Magnetization steps of spins 3/2 on a six-armed star

All 7 sites have spin s = 3/2. H = Σ J Sᵢ·Sⱼ over 6 bonds:
J = 1 on 1–2, 1–3, 1–4, 1–5, 1–6, 1–7
Bound the lowest energy E(S) of each total spin. With M the total Sᶻ, which M are provably the ground state's in H − hM?

Bounds on E(S) are rounded outwards (lower ones down, upper ones up). Gaps, steps and percentages come from the printed numbers.

The polarized state has E(21/2) = 6×2.25 = 13.5. A magnon Σ uᵢS⁻ᵢ lowers this by ε if εuᵢ = Σⱼ J sⱼ(uᵢ − uⱼ). Here Σⱼ J sⱼ is 9 on {1} and 1.5 on {2…7}, which leads to ε(ε − 3/2)⁵(ε − 21/2) = 0. The largest ε is 10.5. With each spin split into 2s spins 1/2, magnons are bosons whose hard cores and SᶻSᶻ repulsion (J > 0) only raise the energy, so E(21/2 − k) ≥ 13.5 − 10.5k, and ε is the saturation field. A mode with this ε has u = 6 on {1} and −1 on {2…7}.

For S = 17/2, split H − 8.5M into solvable pieces, whose minima add up to a lower bound. S(A) sums the spins on the sites A, and a ⊗ b → c gives the sizes of two spins and of their sum. M′ is a piece's own M:
  S₁·S(2…7) − 8.5M′ is least at 3/2 ⊗ 9 → 15/2: −15 − 8.5×(15/2) = −78.75
The pieces' fields total 8.5 on every site. The sum is −78.75, so at M = S, E(S) ≥ −78.75 + 8.5S.

A moment bound minimizes ⟨H⟩ requiring only ⟨O†O⟩ ≥ 0 for spin polynomials O of a given degree (at degree 3, scalars and vectors on connected sites), and that S² acts as S(S+1) in the moments used. From degree 2 it also uses two facts about a sector's lowest state: ⟨[H, Sᵢ·Sⱼ×Sₖ]⟩ = 0, and ⟨[O, [H, O]]⟩ ≥ 0 for O = Σ c Sᵢ·Sⱼ. At S = 17/2 the sizes are 2 (<0.1 s), 9 (<0.1 s) and 17 (0.1 s) moments. Certified bounds on E(S), with the pieces retuned for each S:
S | multiplets | magnons ≥ | pieces ≥ | degree 1 ≥ | degree 2 ≥ | degree 3 ≥ | trial ≤
19/2 | 6 | 3.000 | 3.000 | −19.501 | 2.999 | 2.999 | 3.000
17/2 | 21 | −7.500 | −6.500 | −21.152 | −6.501 | −6.501 | −6.499
15/2 | 56 | −18.000 | −15.000 | −19.212 | −15.001 | −15.001 | −14.999
13/2 | 119 | −28.500 | −15.000 | −17.271 | −13.501 | −13.501 | −13.499
11/2 | 210 | −39.000 | −15.000 | −15.329 | −12.001 | −12.001 | −11.999
9/2 | 315 | −49.500 | −15.000 | −13.384 | −10.501 | −10.501 | −10.499
7/2 | 400 | −60.000 | −15.000 | −11.436 | −9.001 | −9.001 | −8.999
5/2 | 426 | −70.500 | −15.000 | −9.479 | −7.501 | −7.501 | −7.499
3/2 | 364 | −81.000 | −15.000 | −7.501 | −6.001 | −6.001 | −5.999
1/2 | 210 | −91.500 | −15.000 | −5.428 | −4.501 | −4.501 | −4.499

Relative to the spectrum's width, about 13.5 + 14.999 = 28.499, the worst gaps to the trial energies are 305% for magnons (at S = 1/2), 37% for pieces (at S = 1/2), 79% for degree 1 (at S = 19/2), mere rounding for degree 2 and mere rounding for degree 3.

M = S is lowest wherever its trial energy − hS is below the lower bound − hS′ of every other spin S′. That proves these steps below saturation:
  M = 15/2 between h = 0 and −6.5 + 14.999 = 8.499
  M = 17/2 between h = −6.499 + 15 = 8.501 and 3 + 6.499 = 9.499
  M = 19/2 between h = 3 + 6.5 = 9.5 and 13.5 − 3 = 10.5
The widest of these, at 5/7 of the full M, spans 81% of the saturation field. With the upper and lower bounds swapped, the same test shows that S = 1/2, 3/2, 5/2, 7/2, 9/2, 11/2 and 13/2 are never lowest at any h ≥ 0. The graph is bipartite, so Lieb–Mattis gives S = 15/2 at h = 0 without any numerics.